The one-dimensional exponential model of [Li–H]⁺

Three electrons on a continuous line repel by w(r) = exp(−r/3), in atomic units. Fixed nuclei of charges 3 and 1 at x = −2 and 2 attract each with v(x) = −3 exp(−|x + 2|/3) − exp(−|x − 2|/3). E is the lowest doublet, and E′ the second doublet. Nuclear repulsion is not included.

Bounds, including those on v, orbital energies and Onsager's cost, are rounded outwards (lower ones down, upper ones up). Gaps and the percentage recovered come from the printed numbers.

Cutting the line at ±13 with Neumann conditions can only lower E, and v ≥ −0.084 outside. With one, two or three electrons out there, their repulsion dropped and the rest bounded as below, the energy is at least −4.351 − 0.084 = −4.435, −2.548 − 2 × 0.084 = −2.716 or −3 × 0.084 = −0.252. So a lower bound for |x| < 13 holds on the whole line, up to −4.435.

At the nuclei, v(−2) = −3 − exp(−4/3) = −3.264 and v(2) = −3 exp(−4/3) − 1 = −1.791. Inside the cuts, orbitals 1 to 5 have energies of at least −2.548, −1.809, −1.454, −1.116, −0.787. Dropping w gives E ≥ −2 × 2.548 − 1.809 = −6.905.

Onsager: w is positive definite, so the three electrons with countercharges 1.8 and 0.7 at −2 and 2 have energy ≥ 0, self-terms included. In place of their repulsion, v becomes −1.2 exp(−|x + 2|/3) − 0.3 exp(−|x − 2|/3), at a cost of ½(3 + 1.8² + 0.7²)w(0) + 1.26w(4) ≤ 3.698. The new levels inside the cuts give E ≥ −2 × 0.905 − 0.539 − 3.698 = −6.047, recovering 52% of w's effect (about 1.64).

A preliminary trial state gives E ≤ −5.26. Bazley's inequality w ≥ P[P(w + c)⁻¹P]⁻¹P − c holds for any projection P and shift c > 0. If P keeps the orbital products with energy under the cutoff −5.26 + 3c, all others stay at or above −5.26, and a finite matrix gives the bound. Projected singly, the pairs in the orbitals (1,1,2), even or odd under exchange, would trade means for harmonic means:
pair | number | ⟨w⟩ | 1/⟨1/(w + 0.2)⟩ − 0.2
(1,1) even | 1 | 0.763 | 0.733
(1,2) odd | 1.5 | 0.575 − 0.069 ≈ 0.506 | 0.471
(1,2) even | 0.5 | 0.575 + 0.069 ≈ 0.644 | 0.585
First order is about −6.905 + 0.763 + 1.5 × 0.506 + 0.5 × 0.644 ≈ −5.061. The cutoff −4.66 keeps 32 doublets and gives −5.273. The best trial state's main configurations in the first eight orbitals have these uncertified weights.
orbitals | energy | in that matrix's lowest state | in the best trial state
(1,1,2) | −2 × 2.548 − 1.809 = −6.905 | 0.5658 | 0.5640
(1,1,3) | −2 × 2.548 − 1.454 = −6.550 | 0.2989 | 0.2981
(1,1,4) | −2 × 2.548 − 1.116 = −6.212 | 0.0989 | 0.0995
(1,2,3) | −2.548 − 1.809 − 1.454 = −5.811 | 0.0214 | 0.0220
(1,1,5) | −2 × 2.548 − 0.787 = −5.883 | 0.0067 | 0.0065
(1,2,2) | −2.548 − 2 × 1.809 = −6.166 | 0.0023 | 0.0020
(1,3,4) | −2.548 − 1.454 − 1.116 = −5.118 | 0.0016 | 0.0020
all others | – | 0.0044 | 0.0059

Rayleigh–Ritz with walls at ±13 gives upper bounds, and gaps are relative to w's effect, 1.64.
c | cutoff | Neumann states | lower | upper | gap | time
0.2 | −4.66 | 32 | −5.2726 | −5.2647 | 0.48% | 50 ms
0.5 | −3.76 | 90 | −5.2690 | −5.2657 | 0.20% | 70 ms
1 | −2.26 | 371 | −5.2675 | −5.2663 | 0.073% | 0.15 s
1.5 | −0.76 | 1009 | −5.26701 | −5.26650 | 0.031% | 0.60 s
So −5.26701 ≤ E ≤ −5.26650. The trial state has ⟨Σw⟩ ≈ 1.42 and largest natural occupations 1.992, 0.999, 0.007, 0.001, with 2.09 and 0.91 electrons nearest to x = −2 and 2.

The same method encloses the other state.
state | bound without w (inside the cuts) | main orbitals and weight | lower | upper | minus E
second doublet | −6.550 | (1,1,3), 38% | −4.94602 | −4.94548 | [0.32048, 0.32153]

Moving the two nuclei gives:
distance | nuclear repulsion | that plus E | E′ − E
3 | 3w(3) = 1.1036 | [−4.4409, −4.4397] | [0.3637, 0.3660]
3.5 | 3w(3.5) = 0.9342 | [−4.4652, −4.4640] | [0.3451, 0.3475]
4 | 3w(4) = 0.790791 | [−4.47622, −4.47570] | [0.32048, 0.32153]
4.5 | 3w(4.5) = 0.6694 | [−4.4798, −4.4787] | [0.2924, 0.2947]
5.5 | 3w(5.5) = 0.4796 | [−4.4740, −4.4728] | [0.2480, 0.2503]
So along this path the total has a local minimum between 4 and 5.5.